Anticommutation bounds for the Kitaev–Γ model on a pair of 5-rings joined by one bond

With Pauli matrices X, Y, Z on 10 sites, H is the sum of
−4XᵢXⱼ − YᵢZⱼ − ZᵢYⱼ on i–j = 1–5, 2–3, 6–10, 7–8
−4YᵢYⱼ − XᵢZⱼ − ZᵢXⱼ on i–j = 1–2, 3–4, 6–7, 8–9
−4ZᵢZⱼ − XᵢYⱼ − YᵢXⱼ on i–j = 1–6, 4–5, 9–10
Bound its lowest eigenvalue E₀.

Bounds, including those on the stars' eigenvalues, are rounded outwards (lower ones down, upper ones up). Percentages come from the printed bounds.

The 33 terms alone give E₀ ≥ −11×4 − 22×1 = −66. If strings P anticommute in pairs, (Σ cP)² = Σ c². Split H into such groups, and add up their minima:
  −4X₁X₅ − Z₁X₂ − Y₁X₆ ≥ −√18
  −Y₁Z₅ − X₄Y₅ ≥ −√2
  −Z₁Y₅ − X₁Z₂ ≥ −√2
  −4X₂X₃ − 4Y₁Y₂ ≥ −√32
  −Y₂Z₃ − X₃Z₄ ≥ −√2
  −Z₂Y₃ ≥ −1
  −4X₆X₁₀ − 4Y₆Y₇ − 4Z₁Z₆ ≥ −√48
  −Y₆Z₁₀ − Y₉X₁₀ ≥ −√2
  −Z₆Y₁₀ − X₆Z₇ − X₁Y₆ ≥ −√3
  −4X₇X₈ − Z₈X₉ ≥ −√17
  −Y₇Z₈ − X₈Z₉ ≥ −√2
  −Z₇Y₈ − Z₆X₇ ≥ −√2
  −4Y₃Y₄ − 4Z₄Z₅ ≥ −√32
  −Z₃X₄ − Y₄X₅ ≥ −√2
  −4Y₈Y₉ − 4Z₉Z₁₀ ≥ −√32
  −X₉Y₁₀ ≥ −1
So E₀ ≥ −√18 − 7×√2 − 3×√32 − 2×1 − √48 − √3 − √17 ≥ −45.897.

Halving some terms between two groups does better:
  −2X₁X₅ − 2Y₁Y₂ − 2Z₁Z₆ ≥ −√12
  −2X₁X₅ − 2Z₄Z₅ ≥ −√8
  −Y₁Z₅ − Y₄X₅ ≥ −√2
  −Z₁Y₅ − X₁Z₂ − Y₁X₆ ≥ −√3
  −2X₂X₃ − 2Y₁Y₂ ≥ −√8
  −2X₂X₃ − 2Y₃Y₄ ≥ −√8
  −Y₂Z₃ − Z₁X₂ ≥ −√2
  −Z₂Y₃ − Z₃X₄ ≥ −√2
  −2X₆X₁₀ − 2Y₆Y₇ − 2Z₁Z₆ ≥ −√12
  −2X₆X₁₀ − 2Z₉Z₁₀ ≥ −√8
  −Y₆Z₁₀ − X₉Y₁₀ ≥ −√2
  −Z₆Y₁₀ − X₆Z₇ − X₁Y₆ ≥ −√3
  −2X₇X₈ − 2Y₆Y₇ ≥ −√8
  −2X₇X₈ − 2Y₈Y₉ ≥ −√8
  −Y₇Z₈ − X₈Z₉ ≥ −√2
  −Z₇Y₈ − Z₆X₇ ≥ −√2
  −2Y₃Y₄ − 2Z₄Z₅ ≥ −√8
  −X₃Z₄ − X₄Y₅ ≥ −√2
  −2Y₈Y₉ − 2Z₉Z₁₀ ≥ −√8
  −Z₈X₉ − Y₉X₁₀ ≥ −√2
So E₀ ≥ −2×√12 − 8×√8 − 8×√2 − 2×√3 ≥ −44.334.

Or split H into stars, each with half of each of one site's bonds. Their lowest eigenvalues are at least −5.063 for {1,6} and −4.071 for {2,3,4,5,7,8,9,10}, so E₀ ≥ −42.694.

From above, take a stabilizer state with X₂X₃ = Y₂Z₃ = X₇X₈ = Y₇Z₈ = Z₁Z₆ = X₁Y₆ = Z₄Z₅ = X₄Y₅ = Z₉Z₁₀ = X₉Y₁₀ = +1. Then Z₂Y₃ = X₂X₃·Y₂Z₃ = +1, Z₇Y₈ = X₇X₈·Y₇Z₈ = +1, Y₁X₆ = Z₁Z₆·X₁Y₆ = +1, Y₄X₅ = Z₄Z₅·X₄Y₅ = +1 and Y₉X₁₀ = Z₉Z₁₀·X₉Y₁₀ = +1. The other 18 terms average 0, as each anticommutes with one of these (X₁X₅ with Z₁Z₆, Y₁Z₅ with Z₁Z₆, Z₁Y₅ with X₁Y₆, X₆X₁₀ with Z₁Z₆, Y₆Z₁₀ with Z₁Z₆, Z₆Y₁₀ with X₁Y₆, Y₁Y₂ with X₂X₃, X₁Z₂ with X₂X₃, …). So E₀ ≤ −5×4 − 10×1 = −30.

Diagonalization certifies −37.54494 ≤ E₀ ≤ −37.54493. Relative to that upper bound, the groups are 18% off, the stars 14% and the stabilizer state 20%. A moment bound minimizes ⟨H⟩ requiring only ⟨O†O⟩ ≥ 0, for O in the span of 1 and:
  the 30 single Paulis (210 moments after symmetry): E₀ ≥ −63.494, 69% off
  the 33 terms, knowing only which anticommute (Lovász): E₀ ≥ −42.884, 14% off
  the terms, with their true products (230 moments): E₀ ≥ −41.447, 10% off
  + all strings on a site or bond (1893 moments, 2 s): E₀ ≥ −38.895, 3.6% off
  + products of touching terms (4500 moments, 27 s): E₀ ≥ −37.642, 0.26% off

Uncertified means of each type of term:
term | Lovász | last relaxation | a ground state
XX | 0.668 | 0.611 | 0.612
YZ | 0.668 | 0.528 | 0.525
ZY | 0.668 | 0.522 | 0.522
YY | 0.599 | 0.518 | 0.509
XZ | 0.599 | 0.488 | 0.477
ZX | 0.599 | 0.396 | 0.382
ZZ | 0.693 | 0.653 | 0.659
XY | 0.693 | 0.614 | 0.626
YX | 0.693 | 0.721 | 0.733